Bounds on the spin states of a dimer of face-sharing t₂g ions with three electrons

The cluster has six orbitals and three electrons, with model parameters in eV:
- ion A: orbitals a, e and e′ at ε = 0; U = 2, J = 0.3
- ion B: orbitals a, e and e′ at ε = −1; U = 2, J = 0.3
Each atom has Σ εᵢnᵢ + U Σ nᵢ↑nᵢ↓, plus Kanamori's (U − 5J/2)nᵢnⱼ − 2J Sᵢ·Sⱼ + J(c†ᵢ↑c†ᵢ↓cⱼ↓cⱼ↑ + h.c.) for each pair of its orbitals. The hopping −t Σσ (c†ᵢσ cⱼσ + h.c.) has t = 1.4 for A(a)–B(a); t = −0.35 for A(e)–B(e) and A(e′)–B(e′).

E(S) is this finite model's lowest energy with total spin S, measured from −0.9 eV, the rounded minimum without hopping. Which spin is lowest, and how much of the Hilbert space does a proof need?

Bounds are rounded outwards (lower ones down, upper ones up, after a tiny safety margin that can shift even round values). Unless stated otherwise, differences and percentages come from the printed numbers.

Write n(s) for an atom with n electrons and spin s. The atomic multiplets used below are
- A: 0(0) at 0; 1(1/2) at 0; 2(1) at 1.1; 2(0) at 1.7 and 2.6; 3(3/2) at 3.3; 3(1/2) at 4.2 and 4.8
- B: 0(0) at 0; 1(1/2) at −1; 2(1) at −0.9; 2(0) at −0.3 and 0.6; 3(3/2) at 0.3; 3(1/2) at 1.2 and 1.8

Sort the states of spin S into classes by the multiplet on each atom. If a state's parts have lengths xₖ, then ⟨H⟩ ≥ Σ fₖxₖ² − 2Σ τₖₗxₖxₗ, where fₖ is class k's atomic energy and τₖₗ, for l < k, is the norm of the hopping between two classes. So this comparison matrix's lowest eigenvalue bounds E(S) from below. H also conserves the parity of the electron count in each of {A(a), B(a)}, {A(e), B(e)} and {A(e′), B(e′)}, so each parity sector can have its own matrix, and E(S) is at least the least of their bounds. Numerically a lowest state lies in (even, even, odd) for S = 1/2 and (odd, odd, odd) for S = 3/2. There the matrix has 10 classes for S = 1/2 and four classes for S = 3/2.

class | A B | f | τ to earlier rows, S = 1/2 | τ to earlier rows, S = 3/2 | x² at the bound, S = 1/2 | true weight
1 | 1(1/2) 2(1) | 0 | – | – | 0.340 | 0.459
2 | 1(1/2) 2(0) | 0.6 | – | no such state | 0.201 | 0.145
3 | 2(1) 1(1/2) | 1 | 0.175 to 1, 1.44 to 2 | 1.56 to 1 | 0.121 | 0.075
4 | 0(0) 3(3/2) | 1.2 | no such state | 1.48 to 1 | – | –
5 | 1(1/2) 2(0) | 1.5 | 1.02 to 3 | no such state | 0.030 | 0.014
6 | 2(0) 1(1/2) | 1.6 | 1.44 to 1, 0.937 to 2, 0.612 to 5 | no such state | 0.146 | 0.134
7 | 0(0) 3(1/2) | 2.1 | 1.25 to 1, 0.802 to 2 | no such state | 0.059 | 0.073
8 | 2(0) 1(1/2) | 2.5 | 1.02 to 1, 0.612 to 2, 0.117 to 5 | no such state | 0.036 | 0.037
9 | 0(0) 3(1/2) | 2.7 | 1.25 to 1, 0.749 to 2, 0.286 to 5 | no such state | 0.048 | 0.053
10 | 3(3/2) 0(0) | 4.2 | no such state | 1.48 to 3 | – | –
11 | 3(1/2) 0(0) | 5.1 | 1.25 to 3, 0.802 to 6 | no such state | 0.010 | 0.006
12 | 3(1/2) 0(0) | 5.7 | 1.25 to 3, 0.749 to 6, 0.286 to 8 | no such state | 0.009 | 0.004

With their entries unrounded, the matrices' lowest eigenvalues are at least −2.374 and −1.760. Next, keep all states below a cut in f. Alone they give an upper bound. Keeping their coupling to the rest, whose own block is replaced by floors from its comparison matrix, gives a lower bound. For S = 1/2 the cuts keep 24 and 62 of 70 states. The last row is a verified diagonalization, and the others took 0.1 s in all.

method | E(1/2) | E(3/2)
classes by charge alone | ≥ −2.475 | ≥ −1.760
classes by multiplet | ≥ −3.092 | ≥ −1.760
classes by multiplet and parity | ≥ −2.374 | ≥ −1.760
cut at 1 eV | [−2.374, 0.001] | [−1.732, 0.001]
cut at 3 eV | [−2.010, −1.951] | [−1.492, −1.459]
all states | [−2.0092, −2.0091] | [−1.4916, −1.4915]

For S = 1/2 the multiplet bound in the sector shown misses the last row's upper end by 0.3649 eV, or 18% of |E(1/2)|, which measures the gain from hopping. Making the true state's couplings between classes all negative accounts for 3% of the unrounded slack; that part is interference around loops of classes. Finer classes needn't help: for S = 1/2, splitting the charge classes by multiplet lowers the bound. The ground state is a doublet, and the quartet is 517.5 to 517.7 meV higher. Given its upper bound, the rows down to classes by charge alone already exclude the other spin shown.

With every hopping scaled, the bound by multiplet and parity and a numerical eigenvector give these brackets.

factor | E(1/2) | E(3/2) | width/|E(1/2)|
0.25 | [−0.204, −0.184] | [−0.224, −0.184] | 11%
0.5 | [−0.793, −0.675] | [−0.681, −0.570] | 17%
1.5 | [−4.078, −3.471] | [−2.908, −2.469] | 17%
2 | [−5.822, −4.977] | [−4.084, −3.470] | 17%